Gap of the AKLT model on a decorated square lattice

Put a spin 2 on each vertex of degree 4 of the square lattice (the hubs), and 2 spins 1 along each edge. H sums, over neighbouring pairs, the projector on their highest total spin. Its unique ground state Ω has one spin-½ singlet on each bond. Bound the gap Δ on all large tori.

All bounds and ranges are rounded outwards (lower limits down, upper ones up). The percentage width comes from the printed bounds.

A star is a hub with ℓ sites on each leg. Its zero-energy states are labelled by a free spin ½ at the end of each leg. Their Gram matrix is the hub's symmetrizer, with each site multiplying its leg's σᶻ by −1/3 and σˣ, σʸ by −1/3. Normalized to mean 1, it has the eigenvalues
ℓ = 1: 64/81 (×2), 224/243 (×9), 496/405 (×5)
ℓ = 2: 6400/6561 (×2), 0.9917 (×9), 1.025 (×5)

Neighbouring stars share 2ℓ − 2 sites. Let δ be the cosine of the least nonzero angle between their zero-energy spaces, which such Gram matrices determine. The projectors P on the stars' excited states obey {P,P′} ≥ −δ(P + P′), and other pairs commute. So ΣP has a gap of at least 1 − 4δ:
ℓ | shared sites b | (1/3)ᵇ, for comparison | δ ≤ | 1 − 4δ ≥ | seconds, including any work on the star's gap below
2 | 2 | 0.111 | 0.122 | 0.512 | 0.3

The star with ℓ = 1 can be diagonalized. Its lowest sectors:
Sᶻ | states | zero modes | next level ≥
0 | 71 | 6 | 0.1706
1 | 65 | 4 | 0.1706
2 | 50 | 1 | 0.1706
3 | 31 | 0 | 0.1706
4 | 15 | 0 | 0.7767
Longer legs are glued on one at a time, each sharing one site with the star. Parts with gaps e and e′, whose zero-energy spaces meet at cosine d, have a joint gap of at least [e + e′ − √((e − e′)² + 4ee′d²)]/2. A star's terms add up to at least eP, and no bond lies in more than two stars, so H ≥ (e/2)ΣP.
For ℓ = 2, a leg has e′ ≥ 0.9999. The steps have d ≤ 0.551, 0.51, 0.473, 0.439 and leave e ≥ 0.112, 0.0803, 0.0611, 0.0487. So Δ ≥ 0.0487 × 0.512/2 ≥ 0.0124.

Upper bound. Act on Ω with Σ(−1)ⁱuᵢOᵢ over the spins 1 of one edge, which by symmetry gives a state orthogonal to it. On that edge and its two hubs, Ω is an unknown mixture within 16 zero-energy states, so the trial energy lies between the extreme eigenvalues of a problem of that size. Where O = Sᶻ and S⁺ share a u, only the better is listed:
O | u | trial energy
Sᶻ | 1, 1 | 0.322 to 0.611

So the model is gapped, with 0.0124 ≤ Δ ≤ 0.611, a width of 98% of the upper bound.